Density-matrix conditions for a 12-site piece of the triangular lattice in the attractive Hubbard model

The sites, with one orbital each, lie on a triangular grid:

       1
 2   3   4   5   6
   7   8       9  10  11
                    12

The 18 nearest-neighbour bonds are 2–3–4–5–6, 7–8, 9–10–11–12, 1–3, 1–4, 2–7, 3–7, 3–8, 4–8, 5–9, 6–9, 6–10 and 10–12. The Hamiltonian is H = −Σ tᵢⱼhᵢⱼ + U Σ nᵢ↑nᵢ↓, where hᵢⱼ = Σσ (c†ᵢσ cⱼσ + h.c.) hops along a bond. The hopping tᵢⱼ is 1.5 on 6–10 and 9–10, and 1 on the other bonds, with U = −6.

We bound E₀, the lowest energy of this finite lattice model with eight electrons and any spin, by minimizing ⟨H⟩ under conditions that every two-electron density matrix obeys. The dual solutions are verified in interval arithmetic.

Bounds are rounded outwards (lower ones down, upper ones up). Gaps, gains and their percentages come from the printed numbers.

The one-electron levels are −3.467, −3.196, −1.499, −1, −0.134, 0.213, 1 (twice), 1.138, 1.626, 1.844 and 2.473, so eight free electrons close a shell below a gap of 0.866. The best determinant found gives E₀ ≤ −29.500 and a Lanczos vector of spin 0 over 245,025 determinants gives E₀ ≤ −31.705, a correlation energy of 2.205.

Averaged over spin rotations and the four permutations of the sites that preserve H, the one- and two-electron density matrices have 2967 distinct entries, which fix ⟨H⟩ and are tied by ⟨Σnᵢ⟩ = 8 and ⟨c†c(Σnᵢ − 8)⟩ = 0. Condition D asks for ⟨A†A⟩ ≥ 0 for every combination A of products cc, which gives blocks of 78 singlet and 66 triplet pairs. Alone, it lets all 28 electron pairs take the ground state of two electrons with the one-body terms divided by 7. That energy is at least −6.0674 for a singlet and −0.9519 for a triplet, so E₀ ≥ 28×(−6.0674) = −169.8872. This puts 4.49 electrons in one orbital.

Q does the same for c†c†, and G for c†c less a constant, with 144 charge and 144 spin operators. T1 and T2 ask for ⟨A†A + AA†⟩ ≥ 0 with A made of ccc or of c†cc, in which three-electron terms cancel. Here their terms lie on at most two sites or on one of the 27 connected triples. Symmetry splits the blocks further.

conditions | largest block | seconds | E₀ ≥ | gap/correlation energy
DQ | 57 | 10 | −169.463 | 6248%
DG | 102 | 15 | −32.376 | 30%
DQG | 102 | 15 | −32.261 | 25%
DQG + T1 | 133 | 19 | −32.186 | 22%
DQG + T2 terms within a bond | 102 | 19 | −32.246 | 25%
DQG + T2 terms on any two sites | 286 | 28 | −31.973 | 12%
DQG + T1 + T2 | 409 | 50 | −31.854 | 6.8%

The optima found violate the missing conditions by these lowest eigenvalues, for A with a unit vector of coefficients over distinct products of spin orbitals.

optimum | Q (singlet, triplet) | G (charge, spin) | T1 (spin ½, 3/2) | T2 (spin ½, 3/2)
D | −2.1, −2.1 | −8.1, −13 | −2.8, −2.8 | −13, −13
DQ | imposed | −2.8, −3.3 | −0.36, −0.29 | −3.3, −3.3
DG | −0.079, ≥ 0 | imposed | −0.069, −0.0097 | −0.077, −0.056
DQG | imposed | imposed | −0.030, −0.0021 | −0.055, −0.036
DQG + T1 | imposed | imposed | imposed | −0.044, −0.031

A most violated T2 operator at the DQG optimum has 1%, 64% and 35% of its weight on one, two and three sites. Of the 0.407 that T1 and T2 gain together, T1 alone brings 18% and T2 within bonds 4%. Taking one block out of DQG lowers its unrounded bound by 136.603 for G's spin block, 0.114 for Q's singlets, 0.090 for D's singlets, 0.082 for G's charge block and 0.006 for D's triplets, and by under 0.001 for Q's triplets. Some of the uncertified optimal moments compare with the symmetry-averaged trial state's as follows.

moment | DQ | DQG | all five | trial state
⟨n₁⟩ | 0.464 | 0.465 | 0.456 | 0.436
⟨n₂⟩ | 0.489 | 0.576 | 0.575 | 0.579
⟨n₃⟩ | 0.743 | 0.677 | 0.626 | 0.605
⟨n₄⟩ | 0.712 | 0.929 | 1.005 | 1.073
⟨n₅⟩ | 0.716 | 0.698 | 0.563 | 0.418
⟨n₁↑n₁↓⟩ | 1.616 | 0.186 | 0.177 | 0.165
⟨n₂↑n₂↓⟩ | 1.702 | 0.235 | 0.229 | 0.229
⟨n₃↑n₃↓⟩ | 2.574 | 0.240 | 0.206 | 0.195
⟨n₄↑n₄↓⟩ | 2.472 | 0.379 | 0.406 | 0.440
⟨n₅↑n₅↓⟩ | 2.490 | 0.282 | 0.209 | 0.141
⟨h₁₃⟩ | 0.117 | 0.518 | 0.494 | 0.475
⟨h₁₄⟩ | 0.115 | 0.756 | 0.811 | 0.860
⟨h₂₃⟩ | 0.120 | 0.601 | 0.595 | 0.587
⟨h₂₇⟩ | 0.117 | 0.817 | 0.861 | 0.906
⟨h₃₄⟩ | 0.141 | 0.699 | 0.704 | 0.708
⟨S₁·S₃⟩ | −0.007 | −0.021 | −0.021 | −0.021
⟨S₁·S₄⟩ | −0.007 | −0.035 | −0.041 | −0.046
⟨S₂·S₃⟩ | −0.007 | −0.026 | −0.028 | −0.029
⟨S₂·S₇⟩ | −0.007 | −0.041 | −0.045 | −0.050
natural occupation 3 | 0.803 | 1.514 | 1.506 | 1.515
natural occupation 4 | 0.720 | 1.174 | 1.314 | 1.419
natural occupation 5 | 0.716 | 0.378 | 0.332 | 0.315
natural occupation 6 | 0.647 | 0.313 | 0.290 | 0.289

As the electron number N varies, the first three rungs give these lower bounds.

N | best determinant | trial spin | E₀ ≤ | DQ | DG | DQG | last gap/correlation energy
4 | −16.7052 | 0 | −18.0796 | −38.123 | −18.0902 | −18.0893 | 0.71%
5 | −18.830 | 1/2 | −20.388 | −61.871 | −21.798 | −21.783 | 90%
6 | −23.480 | 0 | −25.008 | −91.700 | −25.465 | −25.402 | 26%
7 | −25.246 | 1/2 | −27.205 | −127.570 | −28.980 | −28.888 | 86%
8 | −29.500 | 0 | −31.705 | −169.463 | −32.376 | −32.261 | 25%
9 | −31.357 | 1/2 | −33.399 | −217.372 | −35.637 | −35.463 | 101%
10 | −35.948 | 0 | −37.694 | −271.267 | −38.739 | −38.524 | 48%